Handy–Bessis bounds for the double well x⁸ − 0.5x⁴

A particle on the whole line has H = p² + V, with V = x⁸ − 0.5x⁴ and ħ = 2m = 1. V has local minima of −0.0625 at x ≈ ±0.707; a local maximum of 0 at x = 0. Bound the lowest level, E₀.

Bounds, including derived ones, are rounded outwards (lower ones down, upper ones up). Widths come from the printed numbers.

The lowest state has no node, so μₜ = ∫xᵗψ dx are the moments of a positive measure. For a test function h, (H − E)h = R with
  R = −h″ + (x⁸ − 0.5x⁴ − E)h.
At E = E₀, ∫Rψ dx = 0. Taking h = xᵗ for even t gives
  μₜ₊₈ − 0.5μₜ₊₄ − Eμₜ − t(t − 1)μₜ₋₂ = 0
With μ₀ = 1, in terms of E, μ₂, μ₄ and μ₆,
  μ₈ = E + 0.5μ₄
  μ₁₀ = 2 + Eμ₂ + 0.5μ₆
  μ₁₂ = 0.5E + 12μ₂ + 0.25μ₄ + Eμ₄
  μ₁₄ = 1 + 0.5Eμ₂ + 30μ₄ + 0.25μ₆ + Eμ₆
  μ₁₆ = 0.25E + E² + 6μ₂ + 0.125μ₄ + Eμ₄ + 56μ₆

Their Hankel matrix must be positive. For instance,
  μ₄μ₈ − μ₆² = Eμ₄ + 0.5μ₄² − μ₆² ≥ 0
  μ₆μ₁₀ − μ₈² = −E² − Eμ₄ + 2μ₆ + Eμ₂μ₆ − 0.25μ₄² + 0.5μ₆² ≥ 0
Where that fails, some h has R > 0, which the integral above forbids at E₀. At E = 0.5,
  h = x⁴ − 10x² + 27
  h″ = 12x² − 20
  R = x¹² − 10x¹⁰ + 26.5x⁸ + 5x⁶ − 14x⁴ − 7x² + 6.5
R is positive, with minimum 1.0 at x ≈ ±0.789. As h > 0 too, the local energy E + R/h exceeds E, and E₀ > 0.5 (Barta).
At E = 1.6,
  h = x⁶ − 20x⁴ + 120x² − 155
  h″ = 30x⁴ − 240x² + 240
  R = x¹⁴ − 20x¹² + 119.5x¹⁰ − 145x⁸ − 61.6x⁶ + 79.5x⁴ + 48x² + 8
R is positive, with minimum 7.3 at x ≈ ±1.17. Here h changes sign at x ≈ ±1.33. Kept only where h < 0, so that hR < 0, the test function is a trial state of energy below E, so E₀ < 1.6.
The table has the best bounds found as more moments are used, each with an exactly checked h. Diagonalization guides the search for E. The interval's width is relative to the first excitation energy, E₁ − E₀ ≈ 3.33.

moments up to | largest parity block | E₀ | width | seconds
x⁸ | 3 | ≥ −0.1 | — | 0.01
x¹⁰ | 3 | ≥ −0.1 | — | 0.02
x¹² | 4 | ≥ 0.68 | — | 0.02
x¹⁴ | 4 | [1.01, 1.46] | 0.14 | 0.02
x¹⁶ | 5 | [1.01, 1.24] | 0.069 | 0.03
x²⁰ | 6 | [1.108, 1.158] | 0.015 | 0.03
x²⁴ | 7 | [1.115, 1.1261] | 0.0033 | 0.04
x²⁸ | 8 | [1.12418, 1.1261] | 5.8×10⁻⁴ | 0.06
x³² | 9 | [1.12421, 1.12454] | 9.9×10⁻⁵ | 0.06
x⁴⁰ | 11 | [1.1244610, 1.1244678] | 2.0×10⁻⁶ | 0.09

Any positive factor may multiply both the measure and the test function, which changes the recursion. With moments up to x¹⁶, and factors scaled to the diagonalized state's size:

factor | E₀ | width
exp(−0.3x²) | [1.04, 1.30] | 0.078
exp(−x²) | [1.03, 1.24] | 0.063
exp(−2x²) | [0.98, 1.20] | 0.066
exp(−0.2x⁴) | [1.102, 1.28] | 0.053
exp(−0.6x⁴) | [1.089, 1.28] | 0.057
exp(−1.5x⁴) | ≤ 1.9 | —

With the factor exp(−0.2x⁴),
  R = −h″ + 1.6x³h′ + (x⁸ − 0.64x⁶ − 0.5x⁴ + 2.4x² − E)h
  μₜ₊₈ − 0.64μₜ₊₆ − 0.5μₜ₊₄ + 0.8(2t + 3)μₜ₊₂ − Eμₜ − t(t − 1)μₜ₋₂ = 0
At E = 1.09,
  h = x⁸ − 5x⁶ + 10.6x⁴ − 24x² + 44
  h′ = 8x⁷ − 30x⁵ + 42.4x³ − 48x
  h″ = 56x⁶ − 150x⁴ + 127.2x² − 48
  R = x¹⁶ − 5.64x¹⁴ + 13.3x¹² − 13.084x¹⁰ − 7.03x⁸ + 26.57x⁶ − 17.954x⁴ + 4.56x² + 0.04
R is positive, with minimum 0.040 at x = 0. Also h > 0, so E₀ > 1.09.
At E = 1.129,
  h = x¹⁰ − 11x⁸ + 42x⁶ − 81x⁴ + 179.7x² − 318.5
  h′ = 10x⁹ − 88x⁷ + 252x⁵ − 324x³ + 359.4x
  h″ = 90x⁸ − 616x⁶ + 1260x⁴ − 972x² + 359.4
  R = x¹⁸ − 11.64x¹⁶ + 48.54x¹⁴ − 83.98x¹² + 42.211x¹⁰ + 33.411x⁸ − 30.228x⁶ − 2.981x⁴ + 4.7187x² + 0.1865
R is positive, with minimum 0.19 at x = 0. Here h changes sign at x ≈ ±1.99, so E₀ < 1.129.

moments up to | E₀ with this factor | width | seconds
x⁸ | ≥ −0.1 | — | 0.02
x¹⁰ | [−0.1, 1.7] | 0.54 | 0.03
x¹² | [0.85, 1.7] | 0.26 | 0.04
x¹⁴ | [0.85, 1.28] | 0.13 | 0.03
x¹⁶ | [1.102, 1.28] | 0.053 | 0.04
x²⁰ | [1.1216, 1.1256] | 0.0012 | 0.05
x²⁴ | [1.12433, 1.1253] | 2.9×10⁻⁴ | 0.06
x²⁸ | [1.12435, 1.124473] | 3.7×10⁻⁵ | 0.07
x³² | [1.1244633, 1.124472] | 2.6×10⁻⁶ | 0.09
x⁴⁰ | [1.12446493, 1.12446506] | 3.9×10⁻⁸ | 0.1

Perturbation theory about the oscillator 4x², whose lowest state is exp(−x²), multiplies that state by 1 + h₁ + h₂ + …, with
  h₁ = (525x² − 162x⁴ − 112x⁶ − 48x⁸)/1536
  h₂ = (22516200x² + 15653925x⁴ + 6764100x⁶ + 3017532x⁸ + 1191456x¹⁰ + 486976x¹² + 112128x¹⁴ + 16128x¹⁶)/33030144
Its partial sums, of the terms as rounded, compare with the best bounds on E₀ as follows.

order | energy term | sum | (sum − nearer bound)/(E₁ − E₀)
0 and 1 | 337/256 ≈ 1.316 | 1.316 | 0.058
2 | ≈ −1.363 | −0.047 | −0.35
3 | ≈ 36.690 | 36.643 | 11

Let E* be the lowest level for odd states. With test functions x exp(−0.2x⁴) h,
  R = −h″ + (1.6x³ − 2x⁻¹)h′ + (x⁸ − 0.64x⁶ − 0.5x⁴ + 4x² − E)h
  μₜ₊₈ − 0.64μₜ₊₆ − 0.5μₜ₊₄ + 0.8(2t + 5)μₜ₊₂ − Eμₜ − t(t + 1)μₜ₋₂ = 0
  μ₈ = E − 4μ₂ + 0.5μ₄ + 0.64μ₆
  μ₁₀ = (7500 + 800E − 3200μ₂ + 1250Eμ₂ − 8600μ₄ + 1137μ₆)/1250
  μ₁₂ = (240000 + 56850E + 1022600μ₂ + 40000Eμ₂ − 259575μ₄ + 62500Eμ₄ − 593616μ₆)/62500
At E = 4.25,
  h = x⁸ − 6x⁶ + 17x⁴ − 39x² + 54.8
  h′ = 8x⁷ − 36x⁵ + 68x³ − 78x
  h″ = 56x⁶ − 180x⁴ + 204x² − 78
  R = x¹⁶ − 6.64x¹⁴ + 20.34x¹² − 30.08x¹⁰ − 14.59x⁸ + 114.728x⁶ − 128.45x⁴ + 44.95x² + 1.1
R is positive, with minimum 1.1 at x = 0. Also h > 0, so E* > 4.25.
At E = 4.467,
  h = x¹⁰ − 9.6x⁸ + 36.1x⁶ − 81.3x⁴ + 171x² − 231.4
  h′ = 10x⁹ − 76.8x⁷ + 216.6x⁵ − 325.2x³ + 342x
  h″ = 90x⁸ − 537.6x⁶ + 1083x⁴ − 975.6x² + 342
  R = x¹⁸ − 10.24x¹⁶ + 41.744x¹⁴ − 79.604x¹² + 39.235x¹⁰ + 123.6532x⁸ − 252.9827x⁶ + 193.8671x⁴ − 63.457x² + 7.6638
R is positive, with minimum 0.28 at x ≈ ±0.568. Here h changes sign at x ≈ ±1.84, so E* < 4.467.
Moments up to x⁴⁰ put E* in [4.45365783, 4.45365811], and E* − E₀ in [3.32919277, 3.32919318].